An infinite chain with unequal bonds of BAs, with a cell of 8.5 bohr and model ions

The chain runs along x with period a = 8.5 bohr, and each cell holds B at (0, 0, 0) and As at (0.4, 0, 0), given as (x/a, y, z) with y and z in bohr. The atoms are clamped model ions, with Z = 3, r_c = 0.9 for B, and Z = 5, r_c = 0.9 for As. They repel as point charges, and attract an electron by −Z[erf(2r/r_c + 2) + erf(2r/r_c − 2)]/2r. Electrons, N = 8 per cell, move in all of three-dimensional space with kinetic energy p²/2 and repulsion 1/r (atomic units). Bound the ground-state energy per cell, e, in the limit of long periodic supercells. Then do the same for a second geometry (zigzag chain), with N = 8. That chain runs along x with period a = 6.4 bohr, and each cell holds B at (0, 0.95, 0) and As at (1/2, −0.95, 0), given as (x/a, y, z) with y and z in bohr.

Bounds are rounded outwards (lower ones down, upper ones up). Gaps, percentages and bounds on energy differences come from the printed numbers.

From below. Replace the repulsion by erf(r/s)/r with s = 1.8, which is smaller and has a positive Fourier transform. Its energy then lies above its tangent at any reference charge (Onsager). Neutralize each ion by Gaussian clouds ∝ exp(−r²/w²), with the charges B 1.6 (w = 1.7) + 1.4 (w = 2.9); As 5 (w = 1.8). The electrons become independent, and a cloud of charge q adds q erf(r/√(w² + s²))/r to its ion's potential, which makes it short-ranged:

r | 0.5 | 1 | 2 | 3 | 5
B | 0.55 | −0.73 | −0.49 | −0.15 | −0.012
As | 1.1 | −1.0 | −0.67 | −0.16 | −0.0055

The constants per cell are −N/(s√π) = −2.508 for the electrons' self-energy, −5.915 for the clouds', and 0.828 from the leftover repulsions Σqq′ erfc(d/√(w² + w′² + s²))/d between sites at distance d. They come from these pairs, at unrounded d:

pair | d | number per cell | energy
B–As | 3.400 | 1 | 0.711
B–As | 5.100 | 1 | 0.114
B–B | 8.500 | 1 | 0.003
others | – | – | 0.0003

Neumann walls can only lower the levels, so cut space at a centred tube of cross-section 11 × 11. Outside it the potential exceeds −0.0084, so nothing there lies below the Fermi level, −0.167. Each screened ion's potential is negative from the walls on, so adding its mirror images lowers the potential inside and makes it periodic. Those bands are certified with 2794 cosine and plane waves, where a Schur complement for the others costs 0.0022, and on 15 k-points, where concavity in k costs 0.0024. With both allowances they sum to at least −2.622, and the occupied ones, with all but the farthest waves' part of that complement, are:

band | parity | near k = 0 | sampled range | electrons | energy
1 | even in y, even in z | −0.632 | −0.632 to −0.624 | 2 | −1.256
2 | even in y, even in z | −0.283 | −0.365 to −0.283 | 2 | −0.658
3 | odd in y, even in z | −0.183 | −0.183 to −0.166 | 1.87 | −0.328
4 | even in y, odd in z | −0.183 | −0.183 to −0.166 | 1.87 | −0.328
5 | even in y, even in z | −0.182 | −0.182 to 0.003 | 0.26 | −0.048
The energies total −2.618. Concavity, the farthest waves and rounding take off another 0.004.

From above. Take Bloch orbitals that vanish on the walls (2371 waves, periodic parts frozen around each of 5 k-points). Confining the electric field to the tube can only raise its energy (Thomson), which bounds the electrostatics by an Ewald sum over mirror images, whose cores only repel. The freezing damps exchange at separation r by no more than a factor 1 − (r/23)², and what lies beyond is negative and dropped.

trial state | kinetic | ions and Hartree ≤ | exchange ≤ | e ≤ | time
unpolarized | 3.075 | −9.208 | −1.989 | −8.12 | 4 s

The lower bound depends on the clouds as follows, each with its own s. The sums list the three constants in the order above, and gaps are relative to the trial state's exchange energy.

clouds | s | constants + bands | e ≥ | gap to −8.12, over 1.989 | time
points (w = 0) | 2.5 | −1.805 − 7.673 + 0.252 − 2.002 | −11.23 | 156% | 7 s
B 3 (w = 2.1); As 5 (w = 1.8) | 1.8 | −2.508 − 5.986 + 0.726 − 2.449 | −10.22 | 106% | 6 s
B 1.6 (w = 1.7) + 1.4 (w = 2.9); As 5 (w = 1.8) | 1.8 | −2.508 − 5.915 + 0.828 − 2.622 | −10.22 | 106% | 7 s

At fixed clouds, s trades two losses, measured here in the best trial state: the dropped repulsion erfc(r/s)/r, mirror images included, and the energy of the density's fluctuations about its mean.

s | dropped repulsion | fluctuations | constants + bands | e ≥
0.81 | 0.188 | 3.74 | −5.572 − 6.845 + 0.568 − 0.660 | −12.51
1.3 | 0.486 | 1.83 | −3.472 − 6.421 + 0.672 − 1.360 | −10.59
1.8 | 0.916 | 1.05 | −2.508 − 5.915 + 0.828 − 2.622 | −10.22
2.2 | 1.33 | 0.736 | −2.052 − 5.502 + 0.986 − 3.851 | −10.42
2.7 | 1.88 | 0.504 | −1.672 − 5.012 + 1.220 − 5.475 | −10.94

The walls can also be moved in. The spreads are the electrons' uncertified rms y and z.

tube | potential outside ≥ | e ≥ (Neumann) | spread | e ≤ (Dirichlet) | spread
7 × 7 | −0.16 | −10.53 | 1.44, 1.44 | −7.73 | 1.22, 1.22
9 × 9 | −0.037 | −10.27 | 1.43, 1.43 | −8.05 | 1.33, 1.33
11 × 11 | −0.0084 | −10.22 | 1.40, 1.40 | −8.12 | 1.40, 1.40

So −10.22 ≤ e ≤ −8.12, a gap of 0.263 per electron. Per cell it is 106% of the trial exchange energy and 26% of the upper bound's size. Narrowing the tube to 7 × 7 costs 0.31 below and 0.39 above. At s = 1.8 the two losses make up 43.6% and 50.0% of the gap, and the band sum's allowances 0.2%, which leaves 6.2% for the rest.

The second chain. With s = 1.7 and the clouds B 3 (w = 2.1); As 5 (w = 1.8), the pair terms include 0.846 from 2 B–As at 3.722, 0.011 from 1 B–B at 6.400 and 0.012 from 1 As–As at 6.400. In a tube of 13 × 11, the floor outside is −0.0038 and the bands fill to −0.100:

band | parity | near k = 0 | sampled range | electrons | energy
1 | even in z | −0.608 | −0.608 to −0.539 | 2 | −1.157
2 | even in z | −0.228 | −0.425 to −0.228 | 2 | −0.654
3 | even in z | −0.190 | −0.201 to −0.142 | 2 | −0.357
4 | odd in z | −0.170 | −0.170 to −0.100 | 2 | −0.281
The energies total −2.449. Concavity, the farthest waves and rounding take off another 0.003.

trial state | kinetic | ions and Hartree ≤ | exchange ≤ | e ≤ | time
unpolarized | 3.170 | −9.292 | −2.090 | −8.21 | 3 s

clouds | s | constants + bands | e ≥ | gap to −8.21, over 2.090 | time
points (w = 0) | 2.4 | −1.881 − 7.993 + 0.229 − 1.783 | −11.43 | 154% | 5 s
B 3 (w = 2.1); As 5 (w = 1.8) | 1.7 | −2.655 − 6.092 + 0.869 − 2.452 | −10.33 | 101% | 4 s
B 1.6 (w = 1.8) + 1.4 (w = 2.4); As 5 (w = 1.8) | 1.7 | −2.655 − 6.104 + 0.870 − 2.439 | −10.33 | 101% | 5 s

s | dropped repulsion | fluctuations | constants + bands | e ≥
0.77 | 0.184 | 3.93 | −5.862 − 6.959 + 0.545 − 0.576 | −12.86
1.2 | 0.453 | 2.00 | −3.761 − 6.597 + 0.664 − 1.124 | −10.82
1.7 | 0.909 | 1.10 | −2.655 − 6.092 + 0.869 − 2.452 | −10.33
2.1 | 1.36 | 0.747 | −2.149 − 5.670 + 1.087 − 3.800 | −10.54
2.5 | 1.88 | 0.534 | −1.805 − 5.261 + 1.346 − 5.261 | −10.99

tube | potential outside ≥ | e ≥ (Neumann) | spread | e ≤ (Dirichlet) | spread
9 × 7 | −0.13 | −10.52 | 1.60, 1.43 | −7.94 | 1.55, 1.22
11 × 9 | −0.024 | −10.36 | 1.58, 1.44 | −8.16 | 1.63, 1.33
13 × 11 | −0.0038 | −10.33 | 1.55, 1.42 | −8.21 | 1.67, 1.39

So −10.33 ≤ e ≤ −8.21, a gap of 0.265 per electron. Per formula unit, the second energy minus the first lies between −2.21 and 2.01, though the upper bounds alone differ by −0.09.